Forces and potentials from energy bounds for ¹Σ⁺ and ³Σ⁺ in Li₂⁴⁺ beside a charge −1/2 (line, R = 1.25 bohr)

Two electrons move in the continuum around fixed point charges: Li(1), Li(2) and X lie on a line in that order, with spacing R, where R = 1.25. In atomic units Ĥ = h₁ + h₂ + 1/r₁₂, with h = −∇²/2 − 3/r_Li(1) − 3/r_Li(2) + (1/2)/r_X. Energies omit the Coulomb energy among the centres, −(3/2)/1.25 + 9/1.25 − (3/2)/2.5 = 5.4. The point group is C∞v, of whose rotations about the z axis only multiples of 45° are used to sort the states. In each of the sectors ¹Σ⁺ (totally symmetric) and ³Σ⁺, the levels are E₀ ≤ E₁ ≤ …, with each multiplet counted once. What does an enclosure of E₀ prove about the exact state?

Bounds are rounded outwards (lower ones and ρ down, upper ones up), and the factor 2λ + 2c − s is rounded up. Relative widths come from the printed numbers.

Certified lower bounds on the levels of h include −7.100 (1σ), −5.981 (2σ), −2.430 (3σ) and −2.233 (4σ). Their sums bound the levels of Ĥ, as the repulsion is positive. Bazley's projection, 1/r₁₂ ≥ (Q r₁₂ Q)⁻¹ with Q spanned by the pairs of 20 orbitals, restores part of it:

sector | some low configurations without repulsion | Bazley's E₀ ≥ | Bazley's E₁ ≥
¹Σ⁺ | (1σ)² −14.200, 1σ 2σ −13.081, (2σ)² −11.962 | −12.995 | −11.466
³Σ⁺ | 1σ 2σ −13.081, 1σ 3σ −9.530, 1σ 4σ −9.333 | −12.280 | −8.950

A normalized ψ of K correlated Gaussians has λ = ⟨Ĥ⟩ and r = (Ĥ − λ)ψ. Even with half its kinetic energy, h is certified to stay above −12.2. So with T the electrons' kinetic energy and any s > 0, Ĥ + c ≥ (T + s)/2 for c = 24.4 + s/2. Given ρ ≤ E₁ and μ ≥ ⟨r|(Ĥ + c)⁻¹|r⟩, the weighted Temple inequality bounds λ − E₀ by ε = μ(ρ + c)/(ρ − λ). Where Bazley's bound on E₀ is closer, ε is the distance to that. The part χ of ψ orthogonal to the exact state lies above ρ and has ⟨χ|Ĥ − E₀|χ⟩ ≤ ε, so ‖χ‖² ≤ b = ε/(ρ − λ) and ⟨χ|T|χ⟩ ≤ τ = 2ε + (2λ + 2c − s)b. By hydrogen's inequality ⟨χ|1/r|χ⟩ ≤ ‖χ‖‖∇χ‖, its 1/r₁₂ is at most √(bτ), and its Σ1/r over both electrons twice that. For an operator A ≥ 0, √⟨A⟩ obeys the triangle inequality, so the exact mean lies between the two values (√⟨ψ|A|ψ⟩ ± √⟨χ|A|χ⟩)², once the larger is divided by 1 − b. Each step is rounded outwards, with μ covering the rounding of λ, and each ± has one more unit in its last digit for the rounding of the root before it.

¹Σ⁺ has ρ = −11.466, s = 5 and c = 26.9. Some smaller bases give:

K | λ | μ | ε | b | τ | √(T in ψ) ± √τ | exact T
32 | −12.9373 | 0.00639 | 0.0577 | 0.0393 | 1.02 | 2.78 ± 1.02 | [3, 16]
64 | −12.93957 | 0.000594 | 0.00623 | 0.00423 | 0.110 | 2.782 ± 0.333 | [5.9, 9.8]
128 | −12.939778 | 4.03×10⁻⁵ | 0.000423 | 0.000288 | 0.00745 | 2.7820 ± 0.0865 | [7.26, 8.24]

At K = 256 (25 s), λ = −12.9397905 and μ = 4.67×10⁻⁶. Rounding up, ε = 0.0000490, b = 0.0000490/1.4737905 = 3.33×10⁻⁵, τ = 2·0.0000490 + 22.93·3.33×10⁻⁵ = 0.000862 and √(bτ) = 0.000170.

A | mean in ψ | its root ± √(bound in χ) | exact mean | relative width
T | 7.73973 | 2.7820 ± 0.0295 | [7.57, 7.91] | 4.4%
1/r₁₂ | 1.11383 | 1.0554 ± 0.0132 | [1.086, 1.142] | 5.0%
Σ1/r_Li(1) | 3.86569 | 1.9661 ± 0.0186 | [3.79, 3.94] | 3.9%
Σ1/r_Li(2) | 3.58683 | 1.8939 ± 0.0186 | [3.51, 3.66] | 4.2%
Σ1/r_X | 1.12843 | 1.0623 ± 0.0186 | [1.089, 1.169] | 7.1%

³Σ⁺ has ρ = −8.95, s = 5 and c = 26.9. Some smaller bases give:

K | λ | μ | ε | b | τ | √(T in ψ) ± √τ | exact T
32 | −12.2651 | 0.00236 | 0.0128 | 0.00387 | 0.120 | 3.120 ± 0.348 | [7.6, 12.1]
64 | −12.26611 | 0.000233 | 0.00127 | 0.000383 | 0.0119 | 3.120 ± 0.111 | [9.0, 10.5]
128 | −12.2661984 | 1.80×10⁻⁵ | 0.0000975 | 2.95×10⁻⁵ | 0.000911 | 3.1198 ± 0.0303 | [9.54, 9.93]

At K = 256 (25 s), λ = −12.2662040 and μ = 3.33×10⁻⁶. Rounding up, ε = 0.0000181, b = 0.0000181/3.3162040 = 5.46×10⁻⁶, τ = 2·0.0000181 + 24.27·5.46×10⁻⁶ = 0.000169 and √(bτ) = 3.04×10⁻⁵.

A | mean in ψ | its root ± √(bound in χ) | exact mean | relative width
T | 9.73323 | 3.1198 ± 0.0131 | [9.65, 9.82] | 1.7%
1/r₁₂ | 0.799247 | 0.89401 ± 0.00553 | [0.789, 0.810] | 2.6%
Σ1/r_Li(1) | 3.908559 | 1.97701 ± 0.00781 | [3.877, 3.940] | 1.6%
Σ1/r_Li(2) | 3.887988 | 1.97180 ± 0.00781 | [3.857, 3.919] | 1.6%
Σ1/r_X | 1.181931 | 1.08717 ± 0.00781 | [1.165, 1.199] | 2.9%

The total energy E is E₀ ∈ [λ − ε, λ] plus the centres' own 5.4. The virial theorem gives the force on a uniform stretch, −R dE/dR = E + ⟨T⟩:

state | E | E + ⟨T⟩ | dE/dR | the frame tends to
¹Σ⁺ | [−7.5399, −7.5397] | [0.0301, 0.3703] | [−0.30, −0.02] | expand
³Σ⁺ | [−6.8663, −6.8662] | [2.7837, 2.9538] | [−2.37, −2.22] | expand

The exact means are ordered (with overlapping ones in braces) as follows.
T: ¹Σ⁺ < ³Σ⁺
1/r₁₂: ³Σ⁺ < ¹Σ⁺
Σ1/r_Li(1): {¹Σ⁺, ³Σ⁺}
Σ1/r_Li(2): ¹Σ⁺ < ³Σ⁺
Σ1/r_X: {¹Σ⁺, ³Σ⁺}